Quantum bond vibrations in a C₂₀H₁₄²⁻ skeleton with one four-membered ring, one six-membered ring and two eight-membered rings

In a Su–Schrieffer–Heeger model without Coulomb terms, 22 π electrons in all, each of spin ½, move on 20 carbon atoms, bonded along 1–2–3–4–5–6–1, 4–8–9–10–11–12–13–14–7–8, 5–7, 10–20–19–18–17–16–15–11. The one-electron matrix h has −t on each of the 23 bonds, and each t is the coordinate of its own untruncated oscillator, with the potential (t − 1)²/κ and the quantum ω. In units of an unstrained bond's hopping, κ = 0.5 and ω = 0.1. Enclose the ground energy E, counted from the free oscillators' zero-point energy.

Bounds are rounded outwards (lower ones down, upper ones up), and both terms of a bond's energy are rounded so as to lower it. The tables' gaps come from the printed numbers.

At t = 1, det(x + h) = x²⁰ − 23x¹⁸ + 219x¹⁶ − 1129x¹⁴ + 3453x¹² − 6434x¹⁰ + 7187x⁸ − 4523x⁶ + 1398x⁴ − 154x² + 1. The occupied Hückel levels are −2.537, −2.187, −1.741, −1.611, −1.558, −1.336, −1.076, −0.755, −0.457, −0.083, 0.083, which before rounding give −26.515. A Lewis structure that doubles 1–6, 2–3, 4–5, 7–14, 8–9, 10–20, 11–15, 12–13, 16–17, at t = 1.5, gives E ≤ −9·2.5 = −22.5.

At any geometry the electrons' energy is at least −tr|X| + 2μ, with X = h − μ, and tr|X| ≤ tr(A + XA⁻¹X)/2 for every matrix A > 0. That is quadratic in the t's, so H lies above a set of softened harmonic oscillators. For μ = 0 and a diagonal A, each atom adds −A/2. A bond gains −ct², with c the mean of 1/A on its two atoms, and its ground energy is −c/(1 − κc) + (ω/2)(√(1 − κc) − 1).
A = 2, as in McClelland's bound, gives E ≥ −20·1 − 23(0.6667 + 0.0067) = −35.4882. Better, take A = 1.9 on the 14 atoms with two bonds and 2.3 on the six atoms with three bonds:
ten bonds of type 2–2: c = 10/19, 1 − κc = 14/19, energy −0.7143 − 0.0071
eight bonds of type 2–3: c = 210/437, 1 − κc = 332/437, energy −0.6326 − 0.0065
five bonds of type 3–3: c = 10/23, 1 − κc = 18/23, energy −0.5556 − 0.0058
So E ≥ −(14·1.9 + 6·2.3)/2 − 10·0.7214 − 8·0.6391 − 5·0.5614 = −35.3338.

From above, relaxing the bonds to t = 1 + κp, with p the bond order, moves the levels to −3.19, −2.79, −2.29, −2.11, −2.01, −1.75, −1.42, −1.01, −0.66, −0.06, 0.06, at an elastic cost of 3.976. From the unrounded levels, that determinant gives E ≤ −30.473, and mixing in states with one phonon and one electron–hole pair gives E ≤ −30.542 (40 ms). The unrounded levels' HOMO–LUMO gap goes from 0.374 to 0.598. The tables give upper minus lower bound relative to the upper bound's gain over Hückel, here 4.027. The choice A = |X|, with μ at the Fermi level, makes the inequality exact at one geometry. At the relaxed one its diagonal is 1.75, 1.75, 1.73, 1.94, 1.94, 1.73, 1.86, 1.87, 1.65, 1.95, 1.95, 1.66, 1.69, 1.68, 1.64, 1.69, 1.67, 1.68, 1.69, 1.65. The first two rows are worked above, and each later bound is a separate certificate with a full matrix A.
A | E ≥ | gap
a number | −35.4882 | 123%
by number of bonds | −35.3338 | 119%
|X| with every t ≈ 1.29 | −31.060 | 13%
|X| at the relaxed geometry | −30.809 | 6.6%
optimized (40 ms) | −30.789 | 6.1%

At the relaxed geometry the comparison potential touches the true one and is convex, so for classical nuclei that geometry is the global minimum (to 10⁻⁶ in energy). The optimized A leaves frequencies of 0.55 to 0.88 times ω. Against the determinant it loses 0.316, 4.7% of that in the potential's minimum and 95.3% in zero-point energy, while the phonon admixture gains 0.069. Uncertified:
bonds | Hückel p | relaxed t | mean t in the lower bound
1–2 | 0.64 | 1.32 | 1.32
1–6, 2–3 | 0.67 | 1.33 | 1.33
3–4, 5–6 | 0.62 | 1.32 | 1.32
4–5 | 0.49 | 1.26 | 1.25
4–8 | 0.40 | 1.19 | 1.18
5–7 | 0.40 | 1.18 | 1.18
7–8 | 0.35 | 1.17 | 1.18
7–14, 15–16 | 0.69 | 1.36 | 1.34
8–9 | 0.69 | 1.36 | 1.35
9–10 | 0.54 | 1.26 | 1.27
10–11 | 0.45 | 1.22 | 1.21
10–20 | 0.53 | 1.26 | 1.26
11–12 | 0.56 | 1.28 | 1.28
11–15 | 0.52 | 1.25 | 1.26
12–13, 17–18, 19–20 | 0.68 | 1.35 | 1.34
13–14 | 0.57 | 1.27 | 1.28
16–17 | 0.55 | 1.26 | 1.27
18–19 | 0.56 | 1.27 | 1.28

one change | range of relaxed t | E ≥, relaxed A | E ≥, optimized A | E ≤ | gap
ω = 0.03 | as above | −30.575 | −30.572 | −30.495 | 1.9%
ω = 0.3 | as above | −31.478 | −31.351 | −30.654 | 17%
ω = 0.5 | as above | −32.147 | −31.861 | −30.743 | 26%
ω = 1 | as above | −33.819 | −33.014 | −30.916 | 48%
κ = 0.1 | 1.03 to 1.07 | −27.379 | −27.378 | −27.321 | 7.1%
κ = 0.2 | 1.07 to 1.14 | −28.239 | −28.235 | −28.127 | 6.7%
κ = 0.3 | 1.10 to 1.21 | −29.097 | −29.088 | −28.932 | 6.5%
κ = 1.2 | 1.37 to 1.94 | unstable | −36.748 | −36.195 | 5.7%
κ = 1.5 | 1.43 to 2.22 | unstable | −39.351 | −38.631 | 5.9%